Closed walks for free fermions on an infinite decorated chain of five sites per cell

Each site has one fermion mode, and the number of particles is free. H is the sum of h over all shifts of the site numbers by multiples of 5. Enclose the ground-state energy per cell, e₀, for
  (a) h = (−c₁†c₃ − c₁†c₅ − 2c₂†c₃ − 2c₂†c₅ − c₃†c₇ − c₄†c₅ − c₄†c₆ − c₄†c₇ + c₄†c₉ + h.c.)
  (b) h = (c₁†c₃ − 2c₁†c₅ − 2c₂†c₃ + c₂†c₅ − 2c₃†c₇ + c₄†c₅ − c₄†c₆ − 2c₄†c₇ + c₄†c₉ + h.c.)
  (c) h = (−c₁†c₃ − c₁†c₅ − c₂†c₃ − c₂†c₅ − c₃†c₇ − c₄†c₅ − c₄†c₆ − c₄†c₇ − c₄†c₉ + h.c.) − c₁†c₁ − c₂†c₂ + c₃†c₃ + c₄†c₄ + c₅†c₅

Bounds, including intermediate ones, are rounded outwards (lower ones down, upper ones up). Percentages come from the rounded numbers as printed.

(a) Let T be the one-particle matrix, with traces per cell. Filling its negative levels gives e₀ = (tr T − S)/2, with S = tr |T|. S is bounded through the traces of powers of T, which are sums over closed walks. Here tr T = 0. Applied to each site's unit vector, T, T² and T³ give the nonzero amplitudes (with × marking repeats)
  site 1: {−1 ×3}, {−1, 1 ×2, 3, 5}, {−14, −13, −10, −5, −2 ×2, −1 ×3, 1}
  site 2: {−2 ×2, −1 ×2}, {−1, 1 ×3, 2 ×2, 5, 10}, {−27, −26, −16, −15, −5, −4 ×2, −3, −2 ×2, −1 ×4, 1 ×2}
  site 3: {−2, −1 ×2}, {1, 2 ×3, 3, 5, 6}, {−27, −15, −14, −5, −4, −3, −2 ×3, −1 ×2, 1, 3}
  site 4: {−1 ×3, 1 ×2}, {−1 ×3, 1 ×4, 2, 3, 5}, {−16, −10, −7, −3, −2 ×2, −1 ×5, 1 ×4, 2, 3, 6 ×2}
  site 5: {−2, −1 ×2}, {−1, 1 ×2, 2 ×2, 5, 6}, {−26, −13, −7, −5, −4, −3, −2 ×3, −1 ×2, 1 ×2, 2}
Their squared norms add up to tr T² = 3 + 10 + 6 + 5 + 6 = 30, tr T⁴ = 37 + 137 + 83 + 45 + 72 = 374 and tr T⁶ = 502 + 1966 + 1224 + 516 + 964 = 5172. By Hölder's inequality, √((tr T²)³/tr T⁴) ≤ S ≤ √(n tr T²) for n sites. That is √(30³/374) ≤ S ≤ √(5·30), or 8.4966 ≤ S ≤ 12.2475.

By the rows' sums of absolute values, every level has a size x between 0 and 6. Sum over the levels a polynomial that is nonnegative there, and whose only odd power is x:
  (x − 2)²(6 − x)(x + 10) = −x⁴ + 72x² − 256x + 240, so S ≤ (−374 + 72·30 + 240·5)/256 = 1493/128 ≤ 11.6641
  (x² − 5x + 5)²(x² + 10x + 30) = x⁶ − 35x⁴ + 575x² − 1250x + 750, so S ≤ (5172 − 35·374 + 575·30 + 750·5)/1250 = 10.4656
Finally, e₀ = −S/2.

Hence −5.2328 ≤ e₀ ≤ −4.2483, a gap of 23% of the upper bound's depth below the spectrum's mean (at 0). A grid of wavevectors gives −4.864 (uncertified).

(b) Here tr T = 0. Applied to each site's unit vector, T, T² and T³ give the nonzero amplitudes
  site 1: {−2, −1, 1}, {−3, −2 ×2, −1 ×2, 6}, {−17, −7, −3, −2, −1 ×2, 1, 3 ×2, 4 ×3, 6, 14}
  site 2: {−2 ×3, 1}, {−2 ×4, −1, 4 ×2, 13}, {−36 ×2, −29, −8 ×3, −6, −2 ×2, −1, 1, 2 ×2, 4, 6, 8, 16}
  site 3: {−2 ×2, 1}, {−4, −2, 3, 4 ×3, 9}, {−36 ×2, −8 ×2, −1, 2, 3 ×2, 4 ×4, 14}
  site 4: {−2, −1, 1 ×3}, {−3, −2, −1 ×2, 1 ×4, 3, 4, 8}, {−29, −8, −7, −6, −3, −2, −1 ×3, 1 ×4, 2, 3, 4 ×2, 13, 15 ×2}
  site 5: {−2, 1 ×2}, {−4, −2 ×2, −1, 1 ×2, 6}, {−17, −2 ×2, −1, 1 ×4, 3, 4 ×2, 8, 13, 16}
So tr T² = 6 + 13 + 9 + 8 + 6 = 42, tr T⁴ = 55 + 218 + 158 + 108 + 63 = 602 and tr T⁶ = 652 + 4051 + 3003 + 1674 + 832 = 10212. By Hölder's inequality, √(42³/602) ≤ S ≤ √(5·42), or 11.0936 ≤ S ≤ 14.4914.

Now x ≤ 7:
  (2x − 5)²(7 − x)(x + 12) = −4x⁴ + 411x² − 1805x + 2100, so S ≤ (−4·602 + 411·42 + 2100·5)/1805 ≤ 14.0466
  (x² − 6x + 7)²(x² + 12x + 43) = x⁶ − 51x⁴ + 1191x² − 3024x + 2107, so S ≤ (10212 − 51·602 + 1191·42 + 2107·5)/3024 ≤ 13.2497
Finally, e₀ = −S/2.

Hence −6.6249 ≤ e₀ ≤ −5.5468, a gap of 19% of the upper bound's depth below the spectrum's mean (at 0). A grid of wavevectors gives −6.257.

(c) Here tr T = 1. Applied to each site's unit vector, T, T² and T³ give the nonzero amplitudes
  site 1: {−1 ×4}, {1 ×3, 2, 3, 4}, {−11, −9, −8, −4, −3 ×3, −2 ×4, −1 ×4, 1 ×3}
  site 2: {−1 ×5}, {1 ×5, 2, 3, 5}, {−12, −10, −9, −7, −5, −3 ×4, −2 ×2, −1 ×7, 1}
  site 3: {−1 ×3, 1}, {1 ×4, 2 ×2, 4}, {−9, −8, −7, −3 ×2, −2 ×3, −1 ×3, 1 ×5, 4}
  site 4: {−1 ×5, 1}, {−2 ×3, 1 ×6, 2 ×3, 3, 6}, {−14 ×2, −12 ×2, −11, −3 ×2, −2 ×4, −1 ×6, 1 ×4, 3 ×3, 5, 12}
  site 5: {−1 ×3, 1}, {−2, 1 ×4, 2, 3, 4}, {−12, −10, −9, −3 ×3, −2, −1 ×6, 1 ×3, 3, 5, 6}
So tr T² = 4 + 5 + 4 + 6 + 4 = 23, tr T⁴ = 32 + 43 + 28 + 75 + 37 = 215 and tr T⁶ = 332 + 451 + 248 + 1041 + 435 = 2507. By Hölder's inequality, √(23³/215) ≤ S ≤ √(5·23), or 7.5226 ≤ S ≤ 10.7239.

Now x ≤ 6:
  (x − 2)²(6 − x)(x + 10) = −x⁴ + 72x² − 256x + 240, so S ≤ (−215 + 72·23 + 240·5)/256 = 2641/256 ≤ 10.3165
  (x² − 5x + 5)²(x² + 10x + 30) = x⁶ − 35x⁴ + 575x² − 1250x + 750, so S ≤ (2507 − 35·215 + 575·23 + 750·5)/1250 = 9.5656
  x(x − 3)²(6 − x)(2x² + 24x + 81) = −2x⁶ + 117x⁴ − 2349x² + 4374x, so S ≥ (2·2507 − 117·215 + 2349·23)/4374 ≥ 7.7471
Finally, e₀ = (1 − S)/2.

Hence −4.2828 ≤ e₀ ≤ −3.3735, a gap of 23% of the upper bound's depth below the spectrum's mean (at 1/2). A grid of wavevectors gives −4.085.